One electron in CLi₃¹⁴⁺, with neighbouring nuclei 0.8 bohr apart

Nuclei of charges 6, 3, 3 and 3 are fixed with the last three 0.8 bohr from the first, along x, −x and y. In atomic units and in the continuum, an electron has h = −∇²/2 − Σ Zₖ/rₖ. Bound its lowest level E.

Final and intermediate bounds are rounded outwards (lower ones down, upper ones up), with their coefficients rounded in the safe direction and distances between nuclei down. Gaps come from the printed bounds.

1. The united atom. With kinetic shares 2/5, 1/5, 1/5, 1/5, h is an average of atoms of charge 15, so E ≥ −15²/2 = −112.5.

2. One function on each nucleus. With K = (κ² − ∇²)/2, each 1/rₖ is K/κ on e^(−κrₖ) and at most K/(2κ) on its K-orthogonal complement (Coulomb Sturmians). In K's inner product their normalized overlap is S = (1 + κd)e^(−κd) at distance d. So h's nth level is at least −κ²/2 if Σ Zₖ + λₙ ≤ 2κ, where λₙ is the nth largest eigenvalue of SₖₗZₗ.
At κ = 10.6, S is at most 0.0020 (d = 0.8), 0.0001 (d = 0.8√2) and 0.0001 (d = 1.6), and λ₁ is at most the largest row sum with the weights 1, 0.01, 0.01, 0.01:
nucleus 1: 6 + 0.09·0.0020 ≤ 6.001
nuclei 2 and 3: 3 + (6·0.0020 + 0.03·0.0001 + 0.03·0.0001)/0.01 ≤ 4.201
nucleus 4: 3 + (6·0.0020 + 0.06·0.0001)/0.01 ≤ 4.201
As 15 + 6.001 ≤ 2·10.6, E ≥ −10.6²/2 = −56.18.

3. A ball around each nucleus. For any vector field F, −∇² ≥ div F − F². Take F outward, of size Z(1 − x²) with x = r/a, in disjoint balls of radius a, and zero outside. In a ball that leaves the potential −W, with W ≤ Z²(1 − x²)²/2 + 2Zx/a + Σ Zₖ/(dₖ − ax), summed over the other nuclei at distances dₖ. That sum is convex, so it lies below its chord. The resulting quartic is convex for x ≥ 0.6, and below that x² − x⁴/2 ≥ 0.82x². Outside the balls the attraction is harmonic, so it peaks on a surface, where it's below W. Hence E ≥ −max W.
Nucleus 1, a = 0.44: the chord runs from 9/0.8 = 11.25 to 9/0.36 = 25, so
W ≤ 29.25 + 41.03x − 36x² + 18x⁴ ≤ max(29.25 + 0.6·41.03 − 0.36·29.52, 52.28) = 52.28.
Nuclei 2 and 3, a = 0.36: the chord runs from 6/0.8 + 3/1.131 + 3/1.6 ≤ 12.03 to 6/0.44 + 3/0.771 + 3/1.24 ≤ 19.95, so
W ≤ 16.53 + 24.59x − 9x² + 9x⁴/2 ≤ max(16.53 + 0.6·24.59 − 0.36·7.38, 36.62) = 36.62.
Nucleus 4, a = 0.36: the chord runs from 6/0.8 + 6/1.131 ≤ 12.81 to 6/0.44 + 6/0.771 ≤ 21.42, so
W ≤ 17.31 + 25.28x − 9x² + 9x⁴/2 ≤ max(17.31 + 0.6·25.28 − 0.36·7.38, 38.09) = 38.09.
So E ≥ −52.28.

4. A trial state. Put e^(−s) at nucleus 1, with s = 6r. Its kinetic energy is (1/2)·6², and its potential is 6·v(s), with v = 1/s − (1/s + 1)e^(−2s).
Charge 6 at the centre: v = 1.
Charge 9 at distance 0.8: s = 4.8 and v ≥ 0.20825.
So E ≤ (1/2)·6² − 6·(6 + 9·0.20825) ≤ −29.24.

Result: −52.28 ≤ E ≤ −29.24. Relative to the trial state's total binding, 29.24, the gaps are 285% (united atom), 92.1% (Sturmians) and 78.8% (balls). The nuclei repel by 54/0.8 + 18/(0.8√2) + 9/1.6 ≥ 89.03, so the total is at least 36.75, above the −18 of separated nuclei.

Second case. Nuclei of charges 6, 3, 3 and 3 are fixed with the last three 1.2 bohr from the first, along x, −x and y.

1. The united atom. As in the last case.

2. A ball around each nucleus.
Nucleus 1, a = 0.66: the chord runs from 9/1.2 = 7.5 to 9/0.54 ≤ 16.67, so
W ≤ 25.5 + 27.36x − 36x² + 18x⁴ ≤ max(25.5 + 27.36²/(4·29.52), 34.86) = 34.86.
Nuclei 2 and 3, a = 0.54: the chord runs from 6/1.2 + 3/1.697 + 3/2.4 ≤ 8.018 to 6/0.66 + 3/1.157 + 3/1.86 ≤ 13.30, so
W ≤ 12.518 + 16.40x − 9x² + 9x⁴/2 ≤ max(12.518 + 0.6·16.40 − 0.36·7.38, 24.418) ≤ 24.42.
Nucleus 4, a = 0.54: the chord runs from 6/1.2 + 6/1.697 ≤ 8.536 to 6/0.66 + 6/1.157 ≤ 14.28, so
W ≤ 13.036 + 16.86x − 9x² + 9x⁴/2 ≤ max(13.036 + 0.6·16.86 − 0.36·7.38, 25.396) ≤ 25.40.
So E ≥ −34.86.

3. A trial state. Put e^(−s) at nucleus 1, with s = 6r. Its kinetic energy is (1/2)·6², and its potential is 6·v(s), with v = 1/s − (1/s + 1)e^(−2s).
Charge 6 at the centre: v = 1.
Charge 9 at distance 1.2: s = 7.2 and v ≥ 0.13888.
So E ≤ (1/2)·6² − 6·(6 + 9·0.13888) ≤ −25.49.

Result: −34.86 ≤ E ≤ −25.49. Relative to the trial state's total binding, 25.49, the gaps are 341% (united atom) and 36.8% (balls). The nuclei repel by 54/1.2 + 18/(1.2√2) + 9/2.4 ≥ 59.35, so the total is at least 24.49, above the −18 of separated nuclei.

Third case. Nuclei of charges 6, 3, 3 and 3 are fixed with the last three 1.65 bohr from the first, along x, −x and y.

1. The united atom. As in the last case.

2. A ball around each nucleus.
Nucleus 1, a = 0.9075: the chord runs from 9/1.65 ≤ 5.455 to 9/0.7425 ≤ 12.13, so
W ≤ 23.455 + 19.90x − 36x² + 18x⁴ ≤ max(23.455 + 19.90²/(4·29.52), 25.355) ≤ 26.81.
Nuclei 2 and 3, a = 0.7425: the chord runs from 6/1.65 + 3/2.333 + 3/3.3 ≤ 5.832 to 6/0.9075 + 3/1.5905 + 3/2.5575 ≤ 9.671, so
W ≤ 10.332 + 11.92x − 9x² + 9x⁴/2 ≤ max(10.332 + 0.6·11.92 − 0.36·7.38, 17.752) ≤ 17.76.
Nucleus 4, a = 0.7425: the chord runs from 6/1.65 + 6/2.333 ≤ 6.209 to 6/0.9075 + 6/1.5905 ≤ 10.39, so
W ≤ 10.709 + 12.27x − 9x² + 9x⁴/2 ≤ max(10.709 + 0.6·12.27 − 0.36·7.38, 18.479) ≤ 18.48.
So E ≥ −26.81.

3. A trial state. Put e^(−s) at nucleus 1, with s = 6r. Its kinetic energy is (1/2)·6², and its potential is 6·v(s), with v = 1/s − (1/s + 1)e^(−2s).
Charge 6 at the centre: v = 1.
Charge 9 at distance 1.65: s = 9.9 and v ≥ 0.10101.
So E ≤ (1/2)·6² − 6·(6 + 9·0.10101) ≤ −23.45.

Result: −26.81 ≤ E ≤ −23.45. Relative to the trial state's total binding, 23.45, the gaps are 380% (united atom) and 14.3% (balls). The nuclei repel by 54/1.65 + 18/(1.65√2) + 9/3.3 ≥ 43.16, so the total is at least 16.35, above the −18 of separated nuclei.